Bounds on H₇⁵⁺ (centred hexagon, R = 1.25 bohr) carried over from other molecules

Two electrons move in the continuum around fixed nuclei: H(2), H(3), H(4), H(5), H(6) and H(7) go round a regular hexagon, at a distance R from H(1) at its centre, where R = 1.25. In atomic units Ĥ = h₁ + h₂ + 1/r₁₂, with h = −∇²/2 − 1/r_H(1) − 1/r_H(2) − 1/r_H(3) − 1/r_H(4) − 1/r_H(5) − 1/r_H(6) − 1/r_H(7). Energies omit the nuclear repulsion, 12·1/1.25 + 6·1/2.165 + 3·1/2.5 ≈ 13.571. The point group is D6h, with H(1) at (0, 0, 0) and H(2) at (1.25, 0, 0) and the others placed by symmetry. How well do certified results for other charges and sizes bound the energy E of its lowest singlet and triplet, with no new integral?

Bounds are rounded outwards (lower ones down, upper ones up), with L/κ and its weighted sum rounded down and the cost of missing charge up. Percentages come from the printed numbers.

Let another molecule have the certified lower bound L, and fit on some of these centres when enlarged κ times. Scaling gives κT − ΣZ/r + 1/r₁₂ ≥ L/κ with its charges Z, where T is the kinetic energy. Averaging over equivalent placings shares those charges out. From a library of solved molecules of comparable charge and size, a linear program picks some, with weights w that use no more repulsion than Ĥ has (Σw ≤ 1), and leave a share t = 1 − Σwκ ≥ 0 of T. If charges totalling z are missing once w is rounded down, they and tT are bounded like a hydrogenic atom, which costs z²/t for singlets and 5z²/(8t) for triplets. Then E is at least Σ wL/κ less that cost. Each row names a molecule, its charges and the centres that it is put on, and κ is the first two centres' distance here over that in the molecule (rounded up if irrational). The linear program is run with molecules of up to two, six and then seven centres, and a run is left out if it closes under a tenth of the remaining gap to the direct upper bound below.

singlets of diatomics | L | κ | Z at H(1) | Z at H(2) | L/κ | w
Li₂⁴⁺ (3, 3) on H(2), H(5) | −10.670 | 2.5/3 = 5/6 | 0 | 1 | −12.804 | 0.625
Be₂⁶⁺ (4, 4) on H(1), H(2) | −23.854 | 1.25/1 = 1.25 | 4 | 2/3 | −19.084 | 0.25
B₂⁸⁺ (5, 5) on H(2), H(5) | −32.327 | 2.5/1.25 = 2 | 0 | 5/3 | −16.164 | 0.013
B₂⁸⁺ (5, 5) on H(2), H(5) | −29.508 | 2.5/2 = 1.25 | 0 | 5/3 | −23.607 | 0.111
weighted sum |  | 11977/12000 | 1 | 599/600 | −15.6041 | 0.999

With z = 6·1/600 and t = 23/12000, E ≥ −15.6041 − 0.0522 = −15.6563.

singlets of up to six centres | L | κ | Z at H(1) | Z at H(2) | L/κ | w
H₅³⁺ (1, 1, 1, 1, 1) on H(1), H(2), H(3), H(6), H(5) | −4.453 | 1.25/2 = 0.625 | 1 | 2/3 | −7.125 | 1/11
He₅⁸⁺ (2, 2, 2, 2, 2) on H(1), H(2), H(3), H(6), H(5) | −15.994 | 1.25/1.25 = 1 | 2 | 4/3 | −15.994 | 1/11
H₆⁴⁺ (1, 1, 1, 1, 1, 1) on H(2), H(3), H(4), H(5), H(6), H(7) | −4.859 | 1.25/2 = 0.625 | 0 | 1 | −7.775 | 5/11
He₄⁶⁺ (2, 2, 2, 2) on H(1), H(2), H(4), H(6) | −17.128 | 1.25/0.8 = 1.5625 | 2 | 1 | −10.962 | 4/11
weighted sum |  | 1 | 1 | 1 | −9.6220 | 1

No charge is missing, so E ≥ −9.6220. From above, the library's best singlet trial function for this shape, that of LiH₆⁷⁺ (3, 1, 1, 1, 1, 1, 1) on H(1), H(2), H(3), H(4), H(5), H(6), H(7), with κ = 5/6, has T ≤ 7.298, 1/r₁₂ ≤ 1.568 and Σ1/r ≥ 5.370 at H(1) and 1.340 at H(2)/H(3)/H(4)/H(5)/H(6)/H(7), so E ≤ 7.298/(5/6)² + (1.568 − 5.370 − 6·1.340)/(5/6) ≤ −3.701.

triplets of diatomics | L | κ | Z at H(1) | Z at H(2) | L/κ | w
Li₂⁴⁺ (3, 3) on H(2), H(5) | −10.670 | 2.5/3 = 5/6 | 0 | 1 | −12.804 | 0.629
Be₂⁶⁺ (4, 4) on H(1), H(2) | −22.842 | 1.25/1 = 1.25 | 4 | 2/3 | −18.274 | 0.25
B₂⁸⁺ (5, 5) on H(2), H(5) | −29.508 | 2.5/2 = 1.25 | 0 | 5/3 | −23.607 | 0.104
CB⁹⁺ (6, 5) on H(2), H(5) | −38.546 | 2.5/1.25 = 2 | 0 | 11/6 | −19.273 | 0.016
weighted sum |  | 749/750 | 1 | 599/600 | −15.3858 | 0.999

With z = 6·1/600 and t = 1/750, E ≥ −15.3858 − 0.0469 = −15.4327.

triplets of up to six centres | L | κ | Z at H(1) | Z at H(2) | L/κ | w
H₆⁴⁺ (1, 1, 1, 1, 1, 1) on H(2), H(3), H(4), H(5), H(6), H(7) | −4.666 | 1.25/2 = 0.625 | 0 | 1 | −7.466 | 0.56
He₄⁶⁺ (2, 2, 2, 2) on H(1), H(2), H(4), H(6) | −14.876 | 1.25/0.8 = 1.5625 | 2 | 1 | −9.521 | 0.32
LiHe₃⁷⁺ (3, 2, 2, 2) on H(1), H(2), H(4), H(6) | −16.625 | 1.25/1 = 1.25 | 3 | 1 | −13.300 | 0.12
weighted sum |  | 1 | 1 | 1 | −8.8237 | 1

No charge is missing, so E ≥ −8.8237. From above, the library's best triplet trial function for this shape, that of LiH₆⁷⁺ (3, 1, 1, 1, 1, 1, 1) on H(1), H(2), H(3), H(4), H(5), H(6), H(7), with κ = 5/6, has T ≤ 5.959, 1/r₁₂ ≤ 0.745 and Σ1/r ≥ 3.781 at H(1) and 1.371 at H(2)/H(3)/H(4)/H(5)/H(6)/H(7), so E ≤ 5.959/(5/6)² + (0.745 − 3.781 − 6·1.371)/(5/6) ≤ −4.933.

Solving this system directly shows the losses. In brackets is each bound's distance from the direct upper bound, relative to the ionization energy (the ion's ground energy, from a separate trial function, less this level's upper bound: −5.063 + 9.248 = 4.185 for ¹A₁g, −5.063 + 8.379 = 3.316 for ³E₁u):

spin | direct enclosure | direct, without electron repulsion | carried lower bounds | carried upper bound
singlet | [−9.24882668, −9.24881671] | −10.128 (21%) | −15.6563 (153%), −9.6220 (8.9%) | −3.701 (133%)
triplet | [−8.3790609, −8.3790242] | −8.965 (18%) | −15.4327 (213%), −8.8237 (13%) | −4.933 (104%)